Proving Temple's hypothesis for ¹Σg⁺, ³Σu⁺ and ¹Σu⁺ in two electrons on charges 1/2, 1 and 1/2 (line, R = 2 bohr)

Two electrons move in the continuum around fixed point charges: X(1), X(2) and X(3) lie on a line in that order, with spacing R, where R = 2. In atomic units Ĥ = h₁ + h₂ + 1/r₁₂, with h = −∇²/2 − (1/2)/r_X(1) − 1/r_X(2) − (1/2)/r_X(3). Energies omit the Coulomb energy among the centres, 2·(1/2)/2 + (1/4)/4 = 0.5625. The point group is D∞h, of whose rotations about the z axis only multiples of 45° are used to sort the states. In each of the sectors ¹Σg⁺ (totally symmetric), ³Σu⁺ (transforming like z) and ¹Σu⁺, the levels are E₀ ≤ E₁ ≤ …, with each multiplet counted once. How much repulsion must a bound on E₁ keep for Temple's inequality to bound E₀?

Bounds are rounded outwards (lower ones and ρ down, upper ones up). Gaps and widths come from the printed numbers, and the gaps are rounded up.

For a normalized ψ of K symmetrized correlated Gaussians, λ = ⟨Ĥ⟩ is an upper bound and r = (Ĥ − λ)ψ is the residual. If λ < ρ ≤ E₁, then (Ĥ − E₀)(Ĥ − ρ) ≥ 0, which gives Temple's E₀ ≥ λ − ‖r‖²/(ρ − λ). Even with half its kinetic energy, h is certified to stay above −1.54. So with T the electrons' kinetic energy and any s > 0, Ĥ + c ≥ (T + s)/2 for c = 3.08 + s/2. Dividing the product by Ĥ + c discounts the residual's short wavelengths, and gives the weighted bound E₀ ≥ λ − μ(ρ + c)/(ρ − λ) for a certified μ ≥ 2⟨r|(T + s)⁻¹|r⟩. Both norms are rounded up far enough to cover the rounding of λ.

The states of h below −0.1 are counted by the eigenvalues above 1 of its Birman–Schwinger kernel. Expanding that in 1518 Sturmians, with a bound on the rest, shows that eigenvalue number 31 is at most 0.93, so there are only 30: 6×σg + 4×σu + 4×πu + 2×πg + 2×δg + δu + φu. Gaussian orbitals |i⟩ approximate those, and 3×σg + 2×πu + πg + δg + 2×σu more, marked °, allow for correlation. Bounds on their residuals prove h ≥ Σ eᵢ|i⟩⟨i| − 0.1(1 − P), where P projects on all 43. These are the main ones used below, with their radius about the centre of charge, their mean inverse distance from each kind of centre (which shows where they sit) and their e:

orbital | √⟨r²⟩ | ⟨1/r_X(1)⟩ | ⟨1/r_X(2)⟩ | e
1σg | 1.58 | 0.51 | 1.05 | −0.9899
1σu | 2.85 | 0.54 | 0.44 | −0.5438
2σg | 4.17 | 0.32 | 0.43 | −0.3761
3σg | 5.0 | 0.29 | 0.25 | −0.2528
2σu | 6.8 | 0.21 | 0.20 | −0.2241
4σg | 8.6 | 0.16 | 0.20 | −0.1823
5σg | 10 | 0.15 | 0.13 | −0.1368
3σu | 9.1 | 0.14 | 0.13 | −0.1292
4σu | 12 | 0.12 | 0.12 | −0.1246
9σg° | 2.7 | 0.58 | 1.35 | 0.5167

Without repulsion a configuration has its bare energy, the sum of its e. A state with an electron outside P is only known to lie above −0.9899 − 0.1 = −1.0899, a ceiling on every bound from these orbitals. Bazley's projection restores part of the repulsion: by Cauchy–Schwarz, 1/r₁₂ is at least the operator that is (Q r₁₂ Q)⁻¹ on a set Q of configurations and 0 elsewhere, so that replacement lowers every level. A bound is set either by an eigenvalue of the matrix inside Q or by something left outside. Q starts from the lowest two configurations. Each later step adds the lowest one outside if that holds the bound down, and otherwise the one that gains most at that step. The first few give a certificate: with their bare energies D on a diagonal and a rounded matrix M ≥ Q r₁₂ Q, completing squares in D + M⁻¹ − x leaves as many negative ones as there are eigenvalues below x. That is done with the exact M⁻¹ and shown rounded, without terms under 0.0005, and rounding M and x can leave it a little below the table's row for the same configurations. The conclusions use each table's last row, and not these short certificates. Each table also shows how far below λ the two bounds on E₀ fall with that ρ, rounded up.

¹Σg⁺ has 9·10/2 (σg⊗σg) + 6·7/2 (σu⊗σu) + 6·7/2 (πu⊗πu) + 3·4/2 (πg⊗πg) + 3·4/2 (δg⊗δg) + 1·2/2 (δu⊗δu) + 1·2/2 (φu⊗φu) = 101 configurations. With K = 256 (84 s), λ = −1.42687141, ‖r‖² = 0.00360, s = 1, c = 3.58 and μ = 1.51×10⁻⁷.

added to Q | its bare energy | ρ set by | ρ | ρ − λ | Temple gap | weighted gap
nothing |  | 1σg 2σg | −1.366 | 0.06087141 | 0.0592 | 0.00000550
(1σg)² | −0.9899 − 0.9899 = −1.9798 | 1σg 2σg | −1.366 | 0.06087141 | 0.0592 | 0.00000550
1σg 2σg | −0.9899 − 0.3761 = −1.3660 | 1σg 3σg | −1.243 | 0.18387141 | 0.0196 | 0.00000192
1σg 3σg | −0.9899 − 0.2528 = −1.2427 | 1σg 4σg | −1.173 | 0.25387141 | 0.0142 | 0.00000144
1σg 4σg | −0.9899 − 0.1823 = −1.1722 | 1σg 5σg | −1.127 | 0.29987141 | 0.0121 | 0.00000124
1σg 5σg | −0.9899 − 0.1368 = −1.1267 | Q's matrix | −1.107 | 0.31987141 | 0.0113 | 0.00000117
1σg 9σg° | −0.9899 + 0.5167 = −0.4732 | Q's matrix | −1.106 | 0.32087141 | 0.0113 | 0.00000117
all 101 |  | Q's matrix | −1.100 | 0.32687141 | 0.0111 | 0.00000115

Dropping the repulsion already gives ρ > λ. For the first three, with x = −1.092:

rows of M | rows of M⁻¹, to four decimals | diagonal of D + M⁻¹ − x
2.02  −0.65  0.02 | 0.5222  0.0844  0.0041 | −0.3656
−0.65  4.04  −0.36 | 0.0844  0.2628  0.0190 | −0.0112
0.02  −0.36  4.88 | 0.0041  0.0190  0.2063 | 0.0556

The quadratic form is about −0.366(v₁ − 0.231v₂ − 0.011v₃)² + 0.0557(v₃ + 0.359v₂)² + 0.0011v₂². Outside Q nothing is below 1σg 4σg at −1.1722, so E₁ ≥ −1.1722.

³Σu⁺ has 9·6 (σg⊗σu) + 6·3 (πu⊗πg) + 3·1 (δg⊗δu) = 75 configurations. With K = 256 (86 s), λ = −1.21358422, ‖r‖² = 0.00271, s = 1, c = 3.58 and μ = 1.91×10⁻⁷.

added to Q | its bare energy | ρ set by | ρ | ρ − λ | Temple gap | weighted gap
nothing |  | 1σg 2σu | −1.214 | −0.00041578 | no bound | no bound
1σg 1σu | −0.9899 − 0.5438 = −1.5337 | 1σg 2σu | −1.214 | −0.00041578 | no bound | no bound
1σg 2σu | −0.9899 − 0.2241 = −1.2140 | 1σg 3σu | −1.120 | 0.09358422 | 0.0290 | 0.00000503
1σg 3σu | −0.9899 − 0.1292 = −1.1191 | 1σg 4σu | −1.115 | 0.09858422 | 0.0275 | 0.00000478
1σg 4σu | −0.9899 − 0.1246 = −1.1145 | ceiling | −1.090 | 0.12358422 | 0.0220 | 0.00000385

In this order it takes two configurations to lift ρ above λ. For the first three, with x = −1.056:

rows of M | rows of M⁻¹, to four decimals | diagonal of D + M⁻¹ − x
3.34  −0.64  −0.04 | 0.3051  0.0296  0.0016 | −0.1726
−0.64  6.60  −0.07 | 0.0296  0.1544  0.0014 | −0.0036
−0.04  −0.07  8.75 | 0.0016  0.0014  0.1143 | 0.0512

The quadratic form is about −0.173(v₁ − 0.171v₂ − 0.009v₃)² + 0.0512(v₃ + 0.032v₂)² + 0.0014v₂². Outside Q nothing is below 1σg 4σu at −1.1145, so E₁ ≥ −1.1145.

¹Σu⁺ has 9·6 (σg⊗σu) + 6·3 (πu⊗πg) + 3·1 (δg⊗δu) = 75 configurations. With K = 256 (90 s), λ = −1.1451239, ‖r‖² = 0.00356, s = 1, c = 3.58 and μ = 4.03×10⁻⁷.

added to Q | its bare energy | ρ set by | ρ | ρ − λ | Temple gap | weighted gap
nothing |  | 1σg 2σu | −1.214 | −0.0688761 | no bound | no bound
1σg 1σu | −0.9899 − 0.5438 = −1.5337 | Q's matrix | −1.158 | −0.0128761 | no bound | no bound
1σg 2σu | −0.9899 − 0.2241 = −1.2140 | 1σg 3σu | −1.120 | 0.0251239 | 0.142 | 0.0000395
1σg 3σu | −0.9899 − 0.1292 = −1.1191 | 1σg 4σu | −1.115 | 0.0301239 | 0.119 | 0.0000330
1σg 4σu | −0.9899 − 0.1246 = −1.1145 | ceiling | −1.090 | 0.0551239 | 0.0646 | 0.0000183

In this order it takes two configurations to lift ρ above λ. For the first three, with x = −1.037:

rows of M | rows of M⁻¹, to four decimals | diagonal of D + M⁻¹ − x
2.67  −0.79  −0.05 | 0.3884  0.0468  0.0026 | −0.1083
−0.79  6.56  −0.08 | 0.0468  0.1581  0.0017 | −0.0189
−0.05  −0.08  8.75 | 0.0026  0.0017  0.1143 | 0.0322

The quadratic form is about −0.108(v₁ − 0.432v₂ − 0.024v₃)² + 0.0323(v₃ + 0.089v₂)² + 0.0011v₂². Outside Q nothing is below 1σg 4σu at −1.1145, so E₁ ≥ −1.1145.

Below, E₀ is enclosed by λ and the smallest gap. Separate Ritz calculations bound E₁ from above. The width of E₀'s enclosure is given relative to the ionization energy (the ion's ground energy, from a separate trial function, less this level's upper bound: −0.990 + 1.426 = 0.436 for ¹Σg⁺, −0.990 + 1.213 = 0.223 for ³Σu⁺, −0.990 + 1.145 = 0.155 for ¹Σu⁺).

sector | leading configurations of E₀ → E₁ (uncertified) | E₀ | width | E₁ | E₁ − E₀
¹Σg⁺ | (1σg)² (86%) → 1σg 4σg (49%) | [−1.42687256, −1.42687141] | 0.00026% | [−1.1, −1.095] | [0.326, 0.332]
³Σu⁺ | 1σg 1σu (92%) → not identified | [−1.21358807, −1.21358422] | 0.0017% | [−1.09, −1.061] | [0.123, 0.153]
¹Σu⁺ | 1σg 1σu (69%) → not identified | [−1.1451422, −1.1451239] | 0.012% | [−1.09, −1.051] | [0.055, 0.095]

The second Ritz value of ψ's Gaussians, −1.090 in ¹Σg⁺ and −1.057 in ³Σu⁺, is above E₁ and would be a false ρ. The lowest triplet is ³Σu⁺, as the same methods give ³Σg⁺ ≥ −1.1264, ³Πu ≥ −1.1153 and at least −1.0899 in every other sector.